An electron in a plane with charges 6 and −1 at a separation of 0.08: a lower bound from the local energy, built term by term

An electron moves in the xz plane around two fixed point charges on the z axis: A, of charge 6, at z = −0.04, and B, of charge −1, at z = 0.04. Its distances are a from A and b from B. E is the ground-state energy. In atomic units, without the constant Coulomb energy between A and B,
  H = −∇²/2 + V, with V = 1/b − 6/a.
A large variational calculation gives E ≈ −59.5519 (computed), and the continuum starts at 0. The task is to prove a lower bound without a basis set.

The configurations are |a − b| ≤ 0.08 ≤ a + b. Let c = (a² + b² − 0.0064)/(2ab), the cosine of the angle between the directions to A and B. The lowest state is unique and has no nodes, so it is a function of a and b. With Δ = ∇²,
  |∇a|² = 1, |∇b|² = 1, ∇a·∇b = c, Δa = 1/a, Δb = 1/b.

The local energy of φ = exp(−S) is
  W = Hφ/φ = V + ΔS/2 − |∇S|²/2.
For any state ψ of this form, integration by parts gives ⟨ψ|H − W|ψ⟩ = ∫|∇ψ − ψ∇φ/φ|²/2 ≥ 0, so E ≥ inf W (Barta's inequality). Here S must be finite inside the region. It may have cusps, but no kink across a line, which would add a delta function to W. W is concave in the coefficients of S, so optimizing them is a convex problem with one constraint for each configuration, and only a few constraints are active. Adding a multiple of f to S changes W at the rate Δf/2 − ∇S·∇f. It can raise the best bound by at most its coefficient times the sum of these rates, weighted by the active constraints' Lagrange multipliers. Limits are for ε → 0⁺. Where W diverges, the constraint is that its leading coefficient is not negative, and the rates are those of that coefficient. The rates use the printed coefficients. Multipliers and optimized values are only computed. The multipliers add up to 1, apart from those where W diverges, and negligible ones are left out. “Proved” means that W ≥ the bound, with its denominators cleared, was verified rigorously for all configurations by Bernstein subdivision. Proved bounds are rounded down, and the gaps and their percentages come from the bounds and E as printed.

Start with S = αa + βb, for which
  W = (α − 12)/(2a) + (β + 2)/(2b) − α²/2 − β²/2 − αβc.
With β = −0.6 and α = 12.1, E ≥ −66.6 is proved, which leaves a gap of 7.0 to the computed E.
At the optimum, the active constraints are:
  (1) a = 1/ε + 0.08, b = 1/ε (far away, on the axis, on the side of B): W → −α²/2 − αβ − β²/2, multiplier 0.64
  (2) a = 0.015, b = 0.065 (between A and B, on the side of A): W = −α²/2 + αβ − β²/2 + 100α/3 + 100β/13 − 5000/13, multiplier 0.36
Constraint (2) lies on a = 0.04 + 0.5ℓ, b = 0.04 − 0.5ℓ for some ℓ, where
  W = −(α − β)²/2 + 25(α − 12)/(2 + 25ℓ) + 25(β + 2)/(2 − 25ℓ).

Each new term comes from a scan of simple ones, with constants sized from the variational wave function. Every candidate in turn is added, with all the coefficients roughly optimized, and one is picked by how much of the gap it closes, with a penalty for a long Δf. The other candidates shown are sampled afterwards, favouring those that gain, but leaving out any that beat it or nearly tie. Pairs of the candidates shown are tried too, though some may be skipped. A pair is kept only if it looks clearly better than those tried that include the term picked and have no tiny coefficient. The search also tries dropping a term that it added earlier, or changing any constant in it. These tries are reported only when they are adopted.

Round 1. About 60 candidates are tried for a term γf, including these:
  f = (a − b)⁴, Δf = 4(a − b)³/a − 4(a − b)³/b + 24(1 − c)(a − b)².
  f = ln(1/200 + a²), Δf = 800/(1 + 200a²)².
  f = 1/(a² + b²), Δf = −8/(a² + b²)² + 8a²/(a² + b²)³ + 8b²/(a² + b²)³ + 16abc/(a² + b²)³.
  f = a/(a + b), Δf = −4(a − b)/(625ab(a + b)³).
  f = a/(0.1 + b), Δf = 1/(a(0.1 + b)) − a/(b(0.1 + b)²) − 2c/(0.1 + b)² + 2a/(0.1 + b)³.
  f = ln(0.2 + a + b), Δf = 1/(a(0.2 + a + b)) + 1/(b(0.2 + a + b)) − 2(1 + c)/(0.2 + a + b)².
  f = a/(0.05 + b), Δf = 1/(a(0.05 + b)) − a/(b(0.05 + b)²) − 2c/(0.05 + b)² + 2a/(0.05 + b)³.
With all the coefficients optimized again:
  f | rates at (1), (2) | weighted sum | best γ | bound
  (a − b)⁴ | 0, 0.060 | 0.022 | 42 | −65.7
  ln(1/200 + a²) | 0, 290 | 100 | 0.024 | −63.9
  1/(a² + b²) | 0, −150000 | −54000 | −0.000050 | −64.2
  a/(a + b) | 0, 160 | 58 | 0.049 | −64.2
  a/(0.1 + b) | 0, 150 | 54 | 0.087 | −61.7
  ln(0.2 + a + b) | 0, 150 | 54 | 0.10 | −62.4
  a/(0.05 + b) | 0, 240 | 86 | 0.047 | −62.3
Keep a/(0.1 + b), so that S = αa + βb + γa/(0.1 + b).
With γ = 0.09, β = −0.5 and α = 11.6, E ≥ −61.8 is proved, which leaves a gap of 2.2.
At the optimum, the active constraints are:
  (1) a = 0.038, b = 0.088 (on the side of A): multiplier 0.89
  (2) a = 1/ε + 0.08, b = 1/ε (far away, on the axis, on the side of B): W → −α²/2 − αβ − β²/2, multiplier 0.11

Round 2. About 60 candidates are tried for a term δf, including these:
  f = ln(0.38 − a + b), Δf = −1/(a(0.38 − a + b)) + 1/(b(0.38 − a + b)) + 2(c − 1)/(0.38 − a + b)².
  f = (a − b)²/(0.01 + (a − b)²).
  f = ln(0.05 + a + b), Δf = 1/(a(0.05 + a + b)) + 1/(b(0.05 + a + b)) − 2(1 + c)/(0.05 + a + b)².
  f = ab/(1/200 + ab), Δf = 16(2 − 625a² − 625b²)(200ab − 1)/(25ab(1 + 200ab)³).
  f = b²/(1/200 + b²), Δf = 4/(1/200 + b²) − 12b²/(1/200 + b²)² + 8b⁴/(1/200 + b²)³.
  f = ln(0.05 + b), Δf = 1/(b(0.05 + b)) − 1/(0.05 + b)².
With all the coefficients optimized again:
  f | rates at (1), (2) | weighted sum | best δ | bound
  ln(0.38 − a + b) | −3.4, 0 | −3.0 | −0.61 | −60.07
  (a − b)²/(0.01 + (a − b)²) | 14, 0 | 12 | 0.025 | −61.34
  ln(0.05 + a + b) | −31, 0 | −28 | −0.037 | −60.78
  ab/(1/200 + ab) | −61, 0 | −54 | −0.015 | −61.19
  b²/(1/200 + b²) | −37, 0 | −33 | −0.026 | −61.04
  ln(0.05 + b) | −17, 0 | −15 | −0.034 | −61.17
Keep ln(0.38 − a + b), so that S = αa + βb + γa/(0.1 + b) + δ ln(0.38 − a + b).
With δ = −0.6, γ = 0.078, β = 0.7 and α = 10.263, E ≥ −60.1 is proved, which leaves a gap of 0.55.
At the optimum, the active constraints are:
  (1) a = 0.031, b = 0.111 (on the axis, on the side of A): multiplier 0.43
  (2) a = 0.055, b = 0.049 (on the side of B): multiplier 0.37
  (3) a = 1/ε + 0.08, b = 1/ε (far away, on the axis, on the side of B): W → −α²/2 − αβ − β²/2, multiplier 0.2
  (4) a = ε, b = 0.08 + ε (at A): εW → α/2 + 25γ/9 − 25δ/23 − 6, multiplier 3
Constraint (1) lies on a = b − 0.08, where
  W = (23β + 50δ + 46)/(46b) + 25γ/(2(0.1 + b)(25b − 2)) − γ(25b − 2)/(50b(0.1 + b)²) − γ/(0.1 + b)² + γ(25b − 2)/(25(0.1 + b)³) + 25(23α − 50δ − 276)/(46(25b − 2)) − (α + β + γ/(0.1 + b) − 0.04γ(25b − 2)/(0.1 + b)²)²/2.

Round 3. About 60 candidates are tried for a term ηf, including these:
  f = ln(0.03 + a²), Δf = 4/(0.03 + a²) − 4a²/(0.03 + a²)².
  f = ab/(0.5 + a + b), Δf = a/(b(0.5 + a + b)) + b/(a(0.5 + a + b)) + 2c/(0.5 + a + b) − a(3 + 2c)/(0.5 + a + b)² − b(3 + 2c)/(0.5 + a + b)² + 4ab(1 + c)/(0.5 + a + b)³.
  f = ln(0.3 + b), Δf = 1/(b(0.3 + b)) − 1/(0.3 + b)².
  f = ln(0.5 + a + b), Δf = 1/(a(0.5 + a + b)) + 1/(b(0.5 + a + b)) − 2(1 + c)/(0.5 + a + b)².
With all the coefficients optimized again:
  f | rates at (1), (2), (3), (4) | weighted sum | best η | bound
  ln(0.03 + a²) | 40, 13, 0, 0 | 22 | 0.0056 | −59.98
  ab/(0.5 + a + b) | 1.45, 0.362, −5.48, 0.0690 | −0.13 | −0.38 | −60.04
  ln(0.3 + b) | −19, 35, 0, 0 | 4.8 | 0.058 | −59.97
  ln(0.5 + a + b) | −7.8, 14, 0, 0.86 | 4.4 | 0.022 | −60.01
Keep ln(0.3 + b), so that S = αa + βb + γa/(0.1 + b) + δ ln(0.38 − a + b) + η ln(0.3 + b).
With η = 0.06, δ = −0.7, γ = 0.06, β = 0.756 and α = 10.145, E ≥ −59.98 is proved, which leaves a gap of 0.43.
At the optimum, the active constraints are:
  (1) a = 0.09, b = 0.17 (on the axis, on the side of A): multiplier 0.54
  (2) a = 0.061, b = 0.055 (on the side of B): multiplier 0.46
  (3) a = ε, b = 0.08 + ε (at A): εW → α/2 + 25γ/9 − 25δ/23 − 6, multiplier 9.9

Round 4. About 55 candidates are tried for a term ζf, including these:
  f = ln(0.01 + a² + b²), Δf = 1056/(1 + 100a² + 100b²)².
  f = ln(a² + b²), Δf = 16/(625(a² + b²)²).
  f = ln(0.05 + ab), Δf = −8(2 − 625a² − 625b²)/(125ab(1 + 20ab)²).
  f = ln(0.03 + a), Δf = 1/(a(0.03 + a)) − 1/(0.03 + a)².
  f = a²/(0.03 + a), Δf = 4/(0.03 + a) − 5a/(0.03 + a)² + 2a²/(0.03 + a)³.
  f = ln(3/1000 + (a − b)²), Δf = 2(a − b)/(a(3/1000 + (a − b)²)) − 2(a − b)/(b(3/1000 + (a − b)²)) + 4(1 − c)/(3/1000 + (a − b)²) + 8(a − b)²(c − 1)/(3/1000 + (a − b)²)².
  f = ln(0.18 + a − b), Δf = 1/(a(0.18 + a − b)) − 1/(b(0.18 + a − b)) + 2(c − 1)/(0.18 + a − b)².
With all the coefficients optimized again:
  f | rates at (1), (2), (3) | weighted sum | best ζ | bound
  ln(0.01 + a² + b²) | −99.8, 101, 0 | −7.4 | −0.0054 | −59.94
  ln(a² + b²) | −150, 65, 0 | −51 | −0.00033 | −59.96
  ln(0.05 + ab) | −18.6, 6.36, 0.8 | 0.80 | 0.041 | −59.94
  ln(0.03 + a) | −82, −110, 17 | 73 | 0.0015 | −59.89
  a²/(0.03 + a) | −4.7, −2.5, 0 | −3.7 | −0.034 | −59.89
  ln(3/1000 + (a − b)²) | −45, 560, −8.5 | 150 | 0.00041 | −59.93
  ln(0.18 + a − b) | 26, −100, 5 | 18 | 0.012 | −59.83
Keep ln(0.18 + a − b), so that S = αa + βb + γa/(0.1 + b) + δ ln(0.38 − a + b) + η ln(0.3 + b) + ζ ln(0.18 + a − b).
With ζ = 0.012, η = 0.09, δ = −0.87, γ = 0.054, β = 1.14 and α = 9.69, E ≥ −59.84 is proved, which leaves a gap of 0.29.
At the optimum, the active constraints are:
  (1) a = 0.08, b = 0.128 (on the side of A): multiplier 0.87
  (2) a = 0.058, b = 0.022 (between A and B, on the side of B): multiplier 0.1
  (3) a = 0.003, b = 0.077 (between A and B, on the side of A): multiplier 0.03

Round 5. About 55 candidates are tried for a term κf, including these:
  f = a²/(0.01 + a²), Δf = 4/(0.01 + a²) − 12a²/(0.01 + a²)² + 8a⁴/(0.01 + a²)³.
  f = ab/(a + b), Δf = a/(b(a + b)) + b/(a(a + b)) + 2c/(a + b) − a(3 + 2c)/(a + b)² − b(3 + 2c)/(a + b)² + 4ab(1 + c)/(a + b)³.
  f = ln(a + b), Δf = 4/(625ab(a + b)²).
  f = a²/(0.03 + a).
  f = b²/(0.05 + b²), Δf = −80(20b² − 1)/(1 + 20b²)³.
  f = a²/(1/200 + a²), Δf = 4/(1/200 + a²) − 12a²/(1/200 + a²)² + 8a⁴/(1/200 + a²)³.
  f = ln(0.01 + a² + b²).
With all the coefficients optimized again:
  f | rates at (1), (2), (3) | weighted sum | best κ | bound
  a²/(0.01 + a²) | −51, −36, 190 | −42 | −0.0026 | −59.752
  ab/(a + b) | −3.4, 6.4, 130 | 1.6 | 0.087 | −59.747
  ln(a + b) | −90, 390, 2200 | 27 | 0.0035 | −59.767
  a²/(0.03 + a) | −4.1, −3.5, 52 | −2.4 | −0.046 | −59.776
  b²/(0.05 + b²) | −14, 51, 56 | −5.4 | −0.0094 | −59.797
  a²/(1/200 + a²) | −79, −89, 380 | −66 | −0.0014 | −59.761
  ln(0.01 + a² + b²) | −75, 200, 330 | −35 | −0.0056 | −59.730
Keep ln(0.01 + a² + b²), so that S = αa + βb + γa/(0.1 + b) + δ ln(0.38 − a + b) + η ln(0.3 + b) + ζ ln(0.18 + a − b) + κ ln(0.01 + a² + b²).
With κ = −0.006, ζ = 0.018, η = 0.14, δ = −1.05, γ = 0.045, β = 1.519 and α = 9.294, E ≥ −59.738 is proved, which leaves a gap of 0.19.

In all, S = 9.294a + 1.519b + 0.045a/(0.1 + b) − 1.05 ln(0.38 − a + b) + 0.14 ln(0.3 + b) + 0.018 ln(0.18 + a − b) − 0.006 ln(0.01 + a² + b²)
gives E ≥ −59.738. The gap is 2.6% of the first one, and 0.31% of the binding energy. Optimized, all the terms give −59.730, and leaving out one that was added earlier would give:
  without a/(0.1 + b): −60.76
  without ln(0.38 − a + b): −60.68
  without ln(0.3 + b): −59.95
  without ln(0.18 + a − b): −59.94